Sturmian bounds for H₁₆¹⁵⁺ as an octagon with spokes

Nuclei 1–8 (charge 1) are at height z = 0, 0.65 from the z axis, at azimuths 0°, 45°, …, 315°; nuclei 9–16 (charge 1) are at height z = 0, 1.15 from the z axis, at azimuths 0°, 45°, …, 315°. They are held fixed. An electron in ℝ³, at distances r₁, …, r₁₆ from them, has H = −½Δ − 1/r₁ − … − 1/r₁₆ in atomic units. We enclose its ground energy E.

Bounds are rounded outwards (lower ones down, upper ones up), and the ratios Mv/v up for E's lower bound and down for its upper one. Gaps and percentages of −E come from the printed bounds.

The point group D₈h makes the sites within {1–8} and {9–16} equivalent. The table gives the distances Rᵢⱼ, the potential of the other charges Zⱼ, and ⟨H⟩ (rounded up) in each nucleus's own 1s orbital. Distances, overlaps and matrices are shown rounded, but used unrounded.
site | to 1–8 | to 9–16 | Σ Zⱼ/Rᵢⱼ | 1s energy
1 | 0.497 (×2), 0.919 (×2), 1.20 (×2), 1.3 | 0.5, 0.829 (×2), 1.32 (×2), 1.67 (×2), 1.8 | 16.3 | −11.1
9 | 0.5, 0.829 (×2), 1.32 (×2), 1.67 (×2), 1.8 | 0.880 (×2), 1.63 (×2), 2.12 (×2), 2.3 | 12.6 | −9.78
Site 1 gives E ≤ −11.1, and merging all 16 units of charge gives E ≥ −128.

In the inner product of −½Δ + k²/2, k/rᵢ = Σₙ Pᵢₙ/n, where Pᵢₙ projects on the n² Sturmians of shell n about site i (hydrogen orbitals, all with exponent k). So H ≥ −k²/2 exactly when K = Σ ZᵢPᵢₙ/n is at most k (Birman–Schwinger). Past shell N, replacing 1/n by 1/(N+1) raises K and gives a lower bound on E, while replacing it by 0 gives an upper bound. As Σₙ Pᵢₙ = 1, either leaves a finite matrix.

For N = 1, K ≤ 8 + ½Σ ZᵢPᵢ₁, and that sum's nonzero eigenvalues are those of Mᵢⱼ = S(Rᵢⱼ)Zⱼ, with the overlap S(R) = (1+kR)e^(−kR). For a positive v, the top one lies between the least and greatest (Mv)ᵢ/vᵢ (Collatz–Wielandt). At k = 8.7, S(0.497) = 0.070, S(0.5) = 0.069, S(0.829) = 0.0060, S(0.880) = 0.0041, S(0.919) = 0.0030 and the rest are under 0.0005. Here are M, with its columns summed over equivalent sites, and a v:
M | 1–8 | 9–16 | v | Mv/v
1 | 1.147 | 0.081 | 1 | 1.229
9 | 0.081 | 1.008 | 1 | 1.090
So K ≤ 8 + 1.229/2 ≤ 8.7, and E ≥ −37.845.
For the upper bound, K ≥ Σ ZᵢPᵢ₁. At k = 3.3, S(0.497) = 0.512, S(0.5) = 0.509, S(0.829) = 0.242, S(0.880) = 0.214, S(0.919) = 0.194, S(1.20) = 0.094, S(1.3) = 0.072, S(1.32) = 0.069, S(1.63) = 0.030, S(1.67) = 0.026, S(1.8) = 0.018, S(2.12) = 0.0072 and S(2.3) = 0.0043. Here are M, with its columns summed over equivalent sites, and a v:
M | 1–8 | 9–16 | v | Mv/v
1 | 2.673 | 1.200 | 3 | 3.472
9 | 1.200 | 1.506 | 2 | 3.306
So K reaches 3.306 ≥ 3.3, and E ≤ −5.445.

For N = 2, K ≤ 16/3 + Σ Zᵢ(2Pᵢ₁/3 + Pᵢ₂/6). The ground state is positive, hence symmetric, which leaves 6 functions: the 1s, the 2s and the 2p that points away from the centroid, each summed over equivalent sites and divided by the root of their number. With w = kR, overlaps along a bond are e^(−w) times −2w²/3 (1s, 2s), 1+w−2w²/3+w³/3 (2s, 2s), 2w(1+w)/3 (1s, facing 2p), w(1+w−w²)/3 (2s, facing 2p), 1+w−w³/3 (parallel 2pσ) and 1+w+w²/3 (2pπ). At k = 6.6, let G be the Gram matrix, and d be 6.6 − 16/3 divided by 2Zᵢ/3 or Zᵢ/6. Then G ≤ diag(d) proves K ≤ k.
G | 1s on 1–8 | 2s on 1–8 | 2p on 1–8 | 1s on 9–16 | 2s on 9–16 | 2p on 9–16 | d
1s on 1–8 | 1.362 | −0.692 | −0.405 | 0.217 | −0.455 | −0.533 | 1.9
2s on 1–8 | −0.692 | 2.059 | 0.531 | −0.455 | 0.752 | 0.637 | 7.6
2p on 1–8 | −0.405 | 0.531 | 1.926 | 0.376 | −0.292 | −0.224 | 7.6
1s on 9–16 | 0.217 | −0.455 | 0.376 | 1.041 | −0.139 | −0.063 | 1.9
2s on 9–16 | −0.455 | 0.752 | −0.292 | −0.139 | 1.315 | 0.133 | 7.6
2p on 9–16 | −0.533 | 0.637 | −0.224 | −0.063 | 0.133 | 1.155 | 7.6
diag(d) − G has the positive pivots 0.538, 4.65, 5.13, 0.655, 5.06 and 4.76, so E ≥ −21.78.

More shells, with k tuned, give these bounds in interval arithmetic. Only functions invariant under D₈h are needed, as the ground state is positive.
N | functions | tail 16/(N+1) | lower | upper | gap/(−E) | time
1 | 2 | 8 | −37.0 | −5.6 | 194% | 20 ms
2 | 6 | 16/3 | −21.3 | −9.1 | 75% | 20 ms
3 | 14 | 4 | −17.6 | −12.1 | 34% | 10 ms
4 | 26 | 16/5 | −16.6 | −14.2 | 15% | 20 ms
6 | 68 | 16/7 | −16.23 | −15.94 | 1.8% | 20 ms
8 | 140 | 16/9 | −16.197 | −16.145 | 0.32% | 40 ms
12 | 406 | 16/13 | −16.1882 | −16.1793 | 0.055% | 0.2 s
16 | 888 | 16/17 | −16.1865 | −16.1827 | 0.023% | 0.9 s
20 | 1650 | 16/21 | −16.1859 | −16.1838 | 0.013% | 3.4 s
From N = 12 to 20 the gap falls like N^−2.8. The upper bound passes site 1's −11.1 by N = 3. An uncertified Ritz calculation in 516 Gaussians gives −16.1844.

A cut only misprices the weight beyond it. Here, uncertified, are the N = 20 trial state's weights ⟨Pᵢₙ⟩ in percent, the Gaussians' ⟨1/rᵢ⟩ = −∂E/∂Zᵢ, and the same derivative of the N = 2 lower bound.
site | n=1 | 2 | 3 | 4 | 5 | 6 | n>6 | ⟨1/rᵢ⟩ | at N=2
1 | 13.7 | 26.8 | 28.4 | 19.5 | 8.5 | 1.9 | 1.2 | 1.44 | 2.36
9 | 1.9 | 9.2 | 21.3 | 26.5 | 21.1 | 12.3 | 7.7 | 0.910 | 1.91
So ⟨−½Δ⟩ ≈ −16.18 + 8×1.44 + 8×0.910 ≈ 2.6. Cutting only some sites from 16 shells to 2 drops the lower bound from −16.19 to −19.00 for {9–16} (17% of −E) and −17.32 for {1–8} (7.0%).

Changing the charge of {1–8}, at N = 16:
charge | E
0.25 | [−8.1071, −8.1052]
0.5 | [−10.6404, −10.6386]
0.75 | [−13.3492, −13.3467]
1 | [−16.1865, −16.1827]
1.25 | [−19.1203, −19.1145]
1.5 | [−22.1297, −22.1209]
E is concave in it, with slope −8⟨1/r₁⟩. So the chords from 1 to 0.75 and 1.25 prove 1.4 ≤ ⟨1/r₁⟩ ≤ 1.47.